Zero-point energy of ⁷Li¹⁶O⁻ from local energies

The ³Π state of ⁷Li¹⁶O⁻, not rotating and with electron spin ignored, is modelled in cm⁻¹ on the whole line by

H = −7.778 d²/dx² + V, V = 14270y² − 1100y³ + 1400y⁴, y = 1 − e⁻ˣ < 1.

Here x = 1.5(r − 1.774) for a bond length r in Å, and the reduced mass 4.8768 u gives the kinetic coefficient K = 7.778. V was fitted to CCSD(T)/def2-TZVPPD energies from 1.48 to 2.35 Å (rms error 7 cm⁻¹ about its unrounded minimum) and made to keep a single well outside that range; the rounded numbers define H.

Enclose the lowest eigenvalue E₀, and test the spectroscopic formulas for ⁷Li¹⁶O⁻ against it. All claims are about this model, not about experiment.

Bounds, including any figure marked "at least", are rounded outwards (lower ones down, upper ones up). Slacks and percentages come from the printed numbers.

Expanding, V = 14270(x² − 1.077x³ + 0.7971x⁴ + …). Perturbation theory then gives levels Y₀₀ + ωₑ(v + ½) − ωₑxₑ(v + ½)², with ωₑ = 2√(7.778·14270) = 666.30942, ωₑxₑ = 7.61938 and Dunham's constant Y₀₀ = 0.35099.

A Morse curve D(y − η)² has levels (2v + 1)√(KD)(1 − η) − K(v + ½)². With D = 14073 and η = 0.00027, V minus that curve is about −0.001026 + 7.599y + 197y² − 1100y³ + 1400y⁴, which is at least −0.07 (lowest at y = −0.017). So

E₀ ≥ √(7.778·14073)·0.99973 − 7.778/4 − 0.07 ≥ 328.7.

For A = d/dx + W(y), H = K A†A + U with U = V − KW² + K(1 − y)dW/dy, so E₀ ≥ min U. A linear W repeats the Morse comparison. A term wy² in W would cancel the −1100y³ at w ≈ −1.65, and keeps U bounded below for |w| < √(1400/7.778) = 13.4. Take

W = −0.5383 + 42.9y − 1.64y²,
U ≈ 331.422 + 0.04776y − 32.93y² − 5.542y³ + 1379y⁴.

U has minima 331.228 at y = −0.108 and 331.224 at y = 0.110, so E₀ ≥ 331.22. That removes 87% of the Morse bound's slack. It is still 0.37 under the best upper bound below, 331.593140. In an uncertified grid solution the discarded K⟨A†A⟩ accounts for 0.0011 cm⁻¹, and the rest is the mean of U above the bound.

From above, take φ = exp(−42.44x − 43e⁻ˣ). Integrating by parts, 86⟨yⁿ⁺¹⟩ = (1.12 − n)⟨yⁿ⟩ + n⟨yⁿ⁻¹⟩, so ⟨y⟩ = 0.01302, ⟨y²⟩ = 0.011646079, ⟨y³⟩ = 0.00018370 and ⟨y⁴⟩ = 0.00040224. The kinetic energy is 7.778·42.44/2, and

E₀ ≤ ⟨H⟩ ≈ 165.04916 + 166.18955 − 0.20207 + 0.56314, at most 331.5998.

The local energy Hφ/φ ≈ 332.01 + 40.13y − 111.5y² − 1100y³ + 1400y⁴ has variance σ² = 15.038. Also V ≥ 14100(y − 0.0007)² − 1, which puts E₁ above 974.2. Temple's inequality, E₀ ≥ ⟨H⟩ − σ²/(E₁ − ⟨H⟩), then lowers ⟨H⟩ by 15.038/(974.2 − 331.5998) ≈ 0.02340, to E₀ ≥ 331.5763.

Now multiply φ by a polynomial F(y). Any positive ψ gives Barta's bound E₀ ≥ min Hψ/ψ, which is the factorization with W = −ψ′/ψ; a linear program chooses F for it. Temple's bound uses the F of lowest energy (Ritz's). Each slack is the distance below 331.593140, relative to the anharmonic shift |E₀ − ωₑ/2| = 1.56.

degree ≤ | Barta | slack | Temple | slack | Ritz (upper) | time
0 | 258.5 | 4690% | 331.5763 | 1.1% | 331.5998 | 200 ms
2 | 325.0 | 423% | 331.577 | 1.0% | 331.5997 | 400 ms
4 | 331.37 | 14% | 331.593130 | 0.00064% | 331.593142 | 500 ms
6 | 331.5920 | 0.073% | 331.593139 | 6.4×10⁻⁵% | 331.593140 | 700 ms
8 | 331.59293 | 0.013% | 331.593139 | 6.4×10⁻⁵% | 331.593140 | 1.2 s

Barta's certificate for degree ≤ 4 is F = 1 − 0.02175y + 0.036y² + 0.573y³ + 0.216y⁴. Its local energy dips to 2556 at y = −1.723, 331.374 at y = −0.106 and 331.375 at y = 0.103, while φ has an rms width of 0.11 in y. Sturm's theorem shows that neither F nor (H − 331.37)(Fφ)/φ has a root with y ≤ 1.

Barta's bound passes Temple's for φ alone at degree 6. For ⁷Li¹⁶O⁻ the best enclosure is 331.593139 ≤ E₀ ≤ 331.593140 cm⁻¹. Hence ωₑ/2 = 333.15 is too high by at least 1.5, ωₑ/2 − ωₑxₑ/4 = 331.250 is too low by at least 0.34 and ωₑ/2 − ωₑxₑ/4 + Y₀₀ = 331.60086 is too high by at least 0.0077.

Gaps and ratios use the printed bounds unless stated. Intermediate decimals and uncertified values are each rounded from full precision. The final lower bound is the table's at degree 6, and the worked certificates are lower rungs.